C–D stretches of vinyl isocyanate, deuterated, with 3 quanta

In vinyl isocyanate (SMILES C=CN=C=O), with the dihedral C–C–N–C near 180°, take 2 C–D bonds that share their C atom (with D in place of H), namely those of the CD₂ group, and no other motion. With Δrᵢ a bond's extension and Morse parameters a = (1.9, 1.91) Å⁻¹, let xᵢ = aᵢΔrᵢ ∈ ℝ, pᵢ = −i∂/∂xᵢ and yᵢ = 1 − exp(−xᵢ). Masses, angles and B3LYP/def2-SVP force constants, rounded, give in cm⁻¹

H = 35.3p₁² + 35.7p₂² − 4.89p₁p₂ + 39900y₁² + 39100y₂² − 30y₁y₂.

With eigenvalues E₀ ≤ E₁ ≤ … counted by multiplicity, enclose the cluster E₆ to E₉, in which the bonds share 3 quanta. All claims are about this model, not about experiment.

Bounds, including derived ones and the highest Ritz value, are rounded outwards (lower ones down, upper ones up), and the fraction paid for each cross term is rounded up. Percentages come from the printed numbers.

Uncoupled, the Morse levels are 2373.580(v + ½) − 35.3(v + ½)² for bond 1 and 2362.939(v + ½) − 35.7(v + ½)² for bond 2. In products of those states the cluster's diagonal energies are 9047.6 for |30⟩; 9177.3 for |21⟩; 9165.1 for |12⟩; 9010.9 for |03⟩. Moving one quantum gives elements such as ⟨30|H|21⟩ = −129.3, ⟨21|H|12⟩ = −149.4 and ⟨12|H|03⟩ = −129.2; for harmonic bonds 1 and 2 with a single quantum it would be −2.445·33.36 − 15/33.36 = −82.0, where 33.36 is the geometric mean of √(39900/35.3) and √(39100/35.7). The eigenvalues of this block are the usual local-mode estimate, and are not bounds.

To count levels, pay for each cross term out of its two squares (2|ab| ≤ a² + b²). That leaves 0.931 of the pᵢ² terms and 0.999 of the yᵢ² terms, so H is at least a sum of Morse oscillators with levels 2289.082(v + ½) − 32.8643(v + ½)² for bond 1 and 2278.820(v + ½) − 33.2367(v + ½)² for bond 2. It gives E₆ ≥ 8705, which is 180 too low. But it has just 10 states with at most 3 quanta, and the lowest of the others, |04⟩, proves E₁₀ ≥ 10717.9.

That is 1348 above the highest Ritz value in those 10 products, 9369.63, so Temple's inequality, with that Ritz vector's variance, gives E₉ ≥ 9346.01. For the other levels it would divide by spacings inside the cluster. Lehmann's method needs only the outer gap: if (H − λ)(H − 10717.9) is negative on a j-dimensional space, then E_(10−j) > λ. The table gives the distance between Lehmann's and Ritz's bounds before rounding (but with their floating-point margins), for three levels and for the widest in the cluster, which is also given relative to the cluster's spread of 478.

quanta in the basis | functions | E₀ | E₆ | E₉ | widest | widest/spread | time
≤ 3 | 10 | 0.0022 | 17 | 24 | 24 | 5.0% | 20 ms
≤ 5 | 21 | 2.0×10⁻⁵ | 2.8 | 0.75 | 2.8 | 0.59% | 20 ms
≤ 7 | 36 | 4.1×10⁻⁷ | 0.012 | 0.021 | 0.025 | 0.0052% | 40 ms
≤ 9 | 55 | 1.7×10⁻⁷ | 0.00056 | 0.00042 | 0.00056 | 0.00012% | 30 ms

The best enclosures are 2349.13947 ≤ E₀ ≤ 2349.13948 and the following. The last column is the Ritz state's weight on products with all quanta in one bond, uncertified.

level | enclosure | block's eigenvalue | which is | weight
E₆ | [8884.67522, 8884.67579] | 8890.21 | too high | 0.50
E₇ | [8978.58022, 8978.58076] | 8984.19 | too high | 0.86
E₈ | [9153.34860, 9153.34916] | 9159.08 | too high | 0.52
E₉ | [9362.21060, 9362.21103] | 9367.38 | too high | 0.12

The same calculation encloses the lower clusters. The lowest 2 levels of a cluster span [157.24, 157.25] with 1 quantum, [126.46, 126.47] with 2 and [93.904, 93.906] with 3. So for these C–D bonds the span provably shrinks from 1 to 3 quanta.

Gaps and ratios use the printed bounds unless stated. Intermediate decimals and uncertified values are each rounded from full precision.